The Neumann gap of a hexomino

· · A ·
B C D E
· F · ·

With ∂ψ/∂n = 0 on the boundary of these 6 unit squares, the continuum −∇² has λ₁ = 0. Bound λ₂. Where does the comparison with a graph lose?

Bounds are rounded outwards (lower ones down, upper ones up). Widths come from the printed bounds.

Let m be the mean of ψ on a square. Over adjacent pairs, Σ(m − m′)² ≤ ∫|∇ψ|², and the variance within the squares is at most ∫|∇ψ|²/π². Adding the variances between and within them gives 1/λ₂ ≤ 1/a + 1/π², where a is the gap of the squares' graph Laplacian.

The graph is a tree. Join every pair of squares by its path. By Cauchy–Schwarz, 6/a is at most the largest total length of the paths through one link.

link | smaller side | sizes | each side's summed distances to it | total length
CD | BCF | 3, 3 | 2, 2 | 3×3 + 3×2 + 3×2 = 21
AD | A | 1, 5 | 0, 6 | 5 + 6 = 11
BC | B | 1, 5 | 0, 6 | 5 + 6 = 11
CF | F | 1, 5 | 0, 6 | 5 + 6 = 11
DE | E | 1, 5 | 0, 6 | 5 + 6 = 11

So a ≥ 2/7 and λ₂ ≥ 0.277. The Laplacian has the diagonal (1, 1, 3, 3, 1, 1). With 0.438 taken off it, the pivots are 0.562, 0.562, 0.783, −0.495, 2.58, 0.0021. Only D's is negative, so a > 0.438 and λ₂ ≥ 0.419. From above, try a bilinear ψ with these corner values:

  ·   ·  15  13   ·
−22 −16   5  15  22
−22 −15  −5  16  22
  · −13 −15   ·   ·

Summed from A to F, ∫|∇ψ|² = (336 + 256 + 1684 + 1684 + 256 + 336)/6 = 2276/3, ∫ψ² = (5316 + 12784 + 2974 + 2974 + 12784 + 5316)/36 = 10537/9 and ∫ψ = 0. Without its mean, ψ gives λ₂ ≤ 0.649. On triangles of diameter h, Crouzeix–Raviart elements with Liu's correction, and conforming linear ones, give these lower and upper bounds:

h | edges | lower | upper | width/upper | time
1 | 43 | 0.480 | 0.668 | 28% | 9 ms
1/2 | 158 | 0.531 | 0.605 | 12% | 20 ms
1/4 | 604 | 0.552 | 0.581 | 5.0% | 30 ms
1/8 | 2360 | 0.561 | 0.572 | 1.9% | 0.1 s (also bounding λ₃ to λ₆)

Test each step on an accurate normalized trial state, of energy 0.5665 (uncertified). Its Σ(m − m′)² is 0.4346, which is 77% of that energy. Its means carry 95.9% of the norm, and their Rayleigh quotient on the graph is 0.453, against a ≈ 0.438. The largest jumps in m are 0.48 at CD, 0.29 at DE, 0.29 at BC and 0.14 at AD.